Consistent marginals for the spin-(2, ½) XXZ chain with single-ion anisotropy

Each cell n ∈ ℤ has spins aₙ and bₙ of lengths 2 and ½ (ħ = 1), and

H = Σₙ [aˣₙbˣₙ + aʸₙbʸₙ + bˣₙaˣₙ₊₁ + bʸₙaʸₙ₊₁ + 3 (aᶻₙbᶻₙ + bᶻₙaᶻₙ₊₁) + 0.5 (aᶻₙ)²].

Bound the ground-state energy per cell, e, by requiring a cluster's density matrix to look translation invariant.

Gaps and percentages come from the printed, rounded numbers, unless stated otherwise.

On the consecutive sites a₁, b₁, a₂, b₂, a₃ (written a₁…a₃), sharing each term equally among its copies gives

K = (1/2) (aˣ₁bˣ₁ + aʸ₁bʸ₁ + aˣ₂bˣ₂ + aʸ₂bʸ₂ + bˣ₁aˣ₂ + bʸ₁aʸ₂ + bˣ₂aˣ₃ + bʸ₂aʸ₃) + (3/2) (aᶻ₁bᶻ₁ + aᶻ₂bᶻ₂ + bᶻ₁aᶻ₂ + bᶻ₂aᶻ₃) + (1/6) [(aᶻ₁)² + (aᶻ₂)² + (aᶻ₃)²],

whose translates add up to H. The lowest sectors of K begin at −3.836 for total Sᶻ = ±3 (41 states), −4.020 for ±4 (25) and −4.193487 for ±5 (13). So e ≥ −4.193487 (bounds are verified and rounded outwards). Averaged over translations, the true state has the same reduced density matrix (marginal) on a₁b₁a₂ and a₂b₂a₃, and minimizing ⟨K⟩ under that condition raises the bound to −4.189322. To see what matters, each row below requires one more operator to have the same mean on all its copies in the cluster. Each was picked for its gain and simplicity, from up to 13 tried at that step.

operator | copies' means in the previous optimal density matrix | e ≥ | part of the full gain so far | lost if only this row is dropped (from unrounded values)
(aᶻₙ)² | 3.968, 3.952, 3.968 | −4.191964 | 37% | 80%
aˣₙbˣₙ + aʸₙbʸₙ | −0.212, −0.168 | −4.190604 | 69% | 30%
bˣₙaˣₙ₊₁ + bʸₙaʸₙ₊₁ | −0.169, −0.211 | −4.189368 | 99% | 30%

The multipliers of these conditions add terms that cancel between translates. Rounded, they give the certificate

K′ = 0.441 (aˣ₁bˣ₁ + aʸ₁bʸ₁) + 0.559 (aˣ₂bˣ₂ + aʸ₂bʸ₂) + 0.559 (bˣ₁aˣ₂ + bʸ₁aʸ₂) + 0.441 (bˣ₂aˣ₃ + bʸ₂aʸ₃) + 1.5 aᶻ₁bᶻ₁ + 1.5 aᶻ₂bᶻ₂ + 1.5 bᶻ₁aᶻ₂ + 1.5 bᶻ₂aᶻ₃ + 0.23 (aᶻ₁)² + 0.04 (aᶻ₂)² + 0.23 (aᶻ₃)².

The lowest sectors of K′ begin at −4.186 for total Sᶻ = ±3, −4.1907162 for ±4 and −4.189 for ±5. So e ≥ −4.190717. The last row's −4.189368 uses the multipliers before rounding, and the full −4.189322 uses all the conditions, in separate certificates.

On a₁…b₃, equal shares give −4.27317, and equal marginals on a₁…b₂ and a₂…b₃ give −4.189267.

operator | copies' means in the previous optimal density matrix | e ≥ | part of the full gain so far | lost if only this row is dropped (from unrounded values)
(aᶻₙ)² | 1.00, 3.90, 3.85 | −4.22302 | 60% | 5%
(aᶻₙ)³bᶻₙ | −3.74, −3.78, −3.86 | −4.20400 | 82% | 26%
aˣₙbˣₙ + aʸₙbʸₙ | −0.16, −0.16, −0.33 | −4.18941 | 99.8% | 17%

Rounded, the multipliers of these conditions give

K″ = 0.4 (aˣ₁bˣ₁ + aʸ₁bʸ₁) + 0.55 (aˣ₂bˣ₂ + aʸ₂bʸ₂) + 0.05 (aˣ₃bˣ₃ + aʸ₃bʸ₃) + 0.5 (bˣ₁aˣ₂ + bʸ₁aʸ₂) + 0.5 (bˣ₂aˣ₃ + bʸ₂aʸ₃) + aᶻ₁bᶻ₁ + aᶻ₂bᶻ₂ + aᶻ₃bᶻ₃ + 1.5 bᶻ₁aᶻ₂ + 1.5 bᶻ₂aᶻ₃ + 0.2 (aᶻ₁)² + 0.2 (aᶻ₂)² + 0.1 (aᶻ₃)² + 0.05 (aᶻ₁)³bᶻ₁ + 0.2 (aᶻ₂)³bᶻ₂ − 0.25 (aᶻ₃)³bᶻ₃.

The lowest sectors of K″ begin at −4.173 for total Sᶻ = ±7/2, −4.190403 for ±9/2 and −4.181 for ±11/2. So e ≥ −4.19041. The last row's −4.18941 uses the multipliers before rounding, and the full −4.189267 uses all the conditions, in separate certificates.

Matrix-product states of bond dimension χ give e ≤ −4.18913 (χ = 2) and −4.189224 (χ = 4 to 32). The best product state found has −4.000000, so the correlation energy is about 0.189224. The table's three lower bounds impose no condition, equal means for the terms of H, and equal marginals. The gap from the third to −4.189224 is given relative to the correlation energy.

best cluster tried of each length | states | no condition | terms of H | marginals | gap | time
a₁b₁a₂ | 50 | −4.201 | −4.201 | −4.201 | 6.2% | 0.07 s
a₁…b₂ | 100 | −4.315 | −4.1916 | −4.1916 | 1.3% | 0.09 s
a₁…a₃ | 500 | −4.193487 | −4.189367 | −4.189322 | 0.052% | 0.6 s
a₁…b₃ | 1000 | −4.27317 | −4.189367 | −4.189267 | 0.023% | 1 s

Hence −4.189267 ≤ e ≤ −4.189224. The lower bound comes from the marginals on a₁…b₃, by a separate certificate that is not printed. On a₁…b₃, operators outside H close 70% of the gap left at −4.189367.

uncertified mean | optimum on 5 spins | on 6 | trial state
aˣₙbˣₙ + aʸₙbʸₙ | −0.188 | −0.188 | −0.188
bˣₙaˣₙ₊₁ + bʸₙaʸₙ₊₁ | −0.188 | −0.188 | −0.188
aᶻₙbᶻₙ | −0.964 | −0.964 | −0.964
bᶻₙaᶻₙ₊₁ | −0.964 | −0.964 | −0.964
(aᶻₙ)² | 3.946 | 3.947 | 3.947

The optimum has entropy 1.13 bits on a₁…a₃ but 1.15 on a₁b₁a₂, a drop that no translation-invariant state can have. On a₁…b₃ the drop is 0.15 bits.

With coefficient g on O = (aᶻₙ)², equal marginals within a₁…a₃ and freshly optimized trial states with χ ≤ 16 give:

g | e ≥ | e ≤ | product state | gap | ⟨O⟩ at the optimum | in the trial state
0.25 | −5.176799 | −5.176751 | −5.000000 | 0.027% | 3.953 | 3.953
0.5 | −4.189322 | −4.189224 | −4.000000 | 0.052% | 3.946 | 3.947
0.75 | −3.20396 | −3.20358 | −3.00000 | 0.19% | 3.935 | 3.938
1 | −2.657 | −2.630 | −2.141 | 5.5% | 0.941 | 0.941
1.5 | −2.323 | −2.259 | −1.505 | 8.5% | 0.414 | 0.490